Matching powers in a factorization for a decic potential in two dimensions

(a) A particle in two dimensions has H = −∇² + V with V = r¹⁰/4 + r⁸/2 − 5r⁶/4 − 13r⁴/2 − 3r²/4 (ħ²/2m = 1). E₀ is its lowest energy with angular momentum ℓ = 2. Choose the factorization so as to cancel as much of V as possible. Does it give E₀ exactly?
(b) As in (a), with V = r¹⁰/4 + r⁸ − r⁶/2 − 8r⁴ − 19r²/4.
(c) As in (a), with V = r¹⁰/4 + 3r⁸/2 + 3r⁶/4 − 19r⁴/2 − 35r²/4.

Bounds are rounded outwards (lower ones down, upper ones up). Gaps and percentages come from the rounded numbers as printed.

(a) Writing ψ = r²e^(2iθ)f(r) makes f a radial function in 6 dimensions, with ∇²f = f″ + 5f′/r and weight r⁵.

For real W(r), integrating ‖f′ + Wf‖² by parts gives H = A†A + U, with A = d/dr + W and U = V + div W − W², where div W = W′ + 5W/r (it is enough to treat f that vanish near r = 0). As A†A ≥ 0, E₀ ≥ inf U, and a number lies under U if the difference can be written with no negative term. Take W = ar⁵ + br³ + kr, and cancel the coefficients in U of
  r¹⁰: 1/4 − a² = 0, take a = 1/2
  r⁸: 1/2 − 2ab = 1/2 − b = 0, so b = 1/2
  r⁶: −2ak − b² − 5/4 = −k − 3/2 = 0, so k = −3/2

With W = r⁵/2 + r³/2 − 3r/2,
  div W = 5r⁴ + 4r² − 9 and W² = r¹⁰/4 + r⁸/2 − 5r⁶/4 − 3r⁴/2 + 9r²/4
  U = r² − 9
  U + 9 = r² ≥ 0
so E₀ ≥ −9, though not with equality, as U isn't constant.

Upper bound. The mean energy of any trial state is at least E₀. Take f = φ = r⁸ e^(−3r²), so that f′/φ = 8/r − 6r. Averaging over the normalized φ², ⟨rⁿ⁺²⟩/⟨rⁿ⟩ = (n + 22)/12, so ⟨1/r²⟩ = 3/5, ⟨r²⟩ = 11/6, ⟨r⁴⟩ = 11/3, ⟨r⁶⟩ = 143/18, ⟨r⁸⟩ = 1001/54 and ⟨r¹⁰⟩ = 5005/108. Then
  kinetic = ⟨36r² − 96 + 64/r²⟩ = 66 − 96 + 192/5 = 42/5
  potential = ⟨r¹⁰/4 + r⁸/2 − 5r⁶/4 − 13r⁴/2 − 3r²/4⟩ = 5005/432 + 1001/108 − 715/72 − 143/6 − 11/8 = −2057/144
and E₀ ≤ 42/5 − 2057/144 = −4237/720 < −5.8.

So −9.0 ≤ E₀ ≤ −5.8, a gap of 22% of the height above the bottom of the well (14.7). Numerically (uncertified) E₀ ≈ −7.19. On the same scale the lower bound misses it by 12%, and the upper by 9.5%.

(b) Take W = ar⁵ + br³ + kr, and cancel the coefficients in U of
  r¹⁰: 1/4 − a² = 0, take a = 1/2
  r⁸: 1 − 2ab = 1 − b = 0, so b = 1
  r⁶: −2ak − b² − 1/2 = −k − 3/2 = 0, so k = −3/2

With W = r⁵/2 + r³ − 3r/2,
  div W = 5r⁴ + 8r² − 9 and W² = r¹⁰/4 + r⁸ − r⁶/2 − 3r⁴ + 9r²/4
  U = r² − 9
  U + 9 = r² ≥ 0
so E₀ ≥ −9, though not with equality, as U isn't constant.

Upper bound. Take f = φ = r⁶ e^(−3r²), so that f′/φ = 6/r − 6r. Averaging over the normalized φ², ⟨rⁿ⁺²⟩/⟨rⁿ⟩ = (n + 18)/12, so ⟨1/r²⟩ = 3/4, ⟨r²⟩ = 3/2, ⟨r⁴⟩ = 5/2, ⟨r⁶⟩ = 55/12, ⟨r⁸⟩ = 55/6 and ⟨r¹⁰⟩ = 715/36. Then
  kinetic = ⟨36r² − 72 + 36/r²⟩ = 54 − 72 + 27 = 9
  potential = ⟨r¹⁰/4 + r⁸ − r⁶/2 − 8r⁴ − 19r²/4⟩ = 715/144 + 55/6 − 55/24 − 20 − 57/8 = −2201/144
and E₀ ≤ 9 − 2201/144 = −905/144 < −6.28.

So −9.00 ≤ E₀ ≤ −6.28, a gap of 18% of the height above the bottom of the well (14.8). Numerically (uncertified) E₀ ≈ −7.432. On the same scale the lower bound misses it by 11%, and the upper by 7.8%.

(c) Take W = ar⁵ + br³ + kr, and cancel the coefficients in U of
  r¹⁰: 1/4 − a² = 0, take a = 1/2
  r⁸: 3/2 − 2ab = 3/2 − b = 0, so b = 3/2
  r⁶: −2ak − b² + 3/4 = −k − 3/2 = 0, so k = −3/2

With W = r⁵/2 + 3r³/2 − 3r/2,
  div W = 5r⁴ + 12r² − 9 and W² = r¹⁰/4 + 3r⁸/2 + 3r⁶/4 − 9r⁴/2 + 9r²/4
  U = r² − 9
  U + 9 = r² ≥ 0
so E₀ ≥ −9, though not with equality, as U isn't constant.

Upper bound. Take f = φ = r⁵ e^(−3r²), so that f′/φ = 5/r − 6r. Averaging over the normalized φ², ⟨rⁿ⁺²⟩/⟨rⁿ⟩ = (n + 16)/12, so ⟨1/r²⟩ = 6/7, ⟨r²⟩ = 4/3, ⟨r⁴⟩ = 2, ⟨r⁶⟩ = 10/3, ⟨r⁸⟩ = 55/9 and ⟨r¹⁰⟩ = 110/9. Then
  kinetic = ⟨36r² − 60 + 25/r²⟩ = 48 − 60 + 150/7 = 66/7
  potential = ⟨r¹⁰/4 + 3r⁸/2 + 3r⁶/4 − 19r⁴/2 − 35r²/4⟩ = 55/18 + 55/6 + 5/2 − 19 − 35/3 = −287/18
and E₀ ≤ 66/7 − 287/18 = −821/126 < −6.51.

So −9.00 ≤ E₀ ≤ −6.51, a gap of 16% of the height above the bottom of the well (15.2). Numerically (uncertified) E₀ ≈ −7.615. On the same scale the lower bound misses it by 9.1%, and the upper by 7.3%.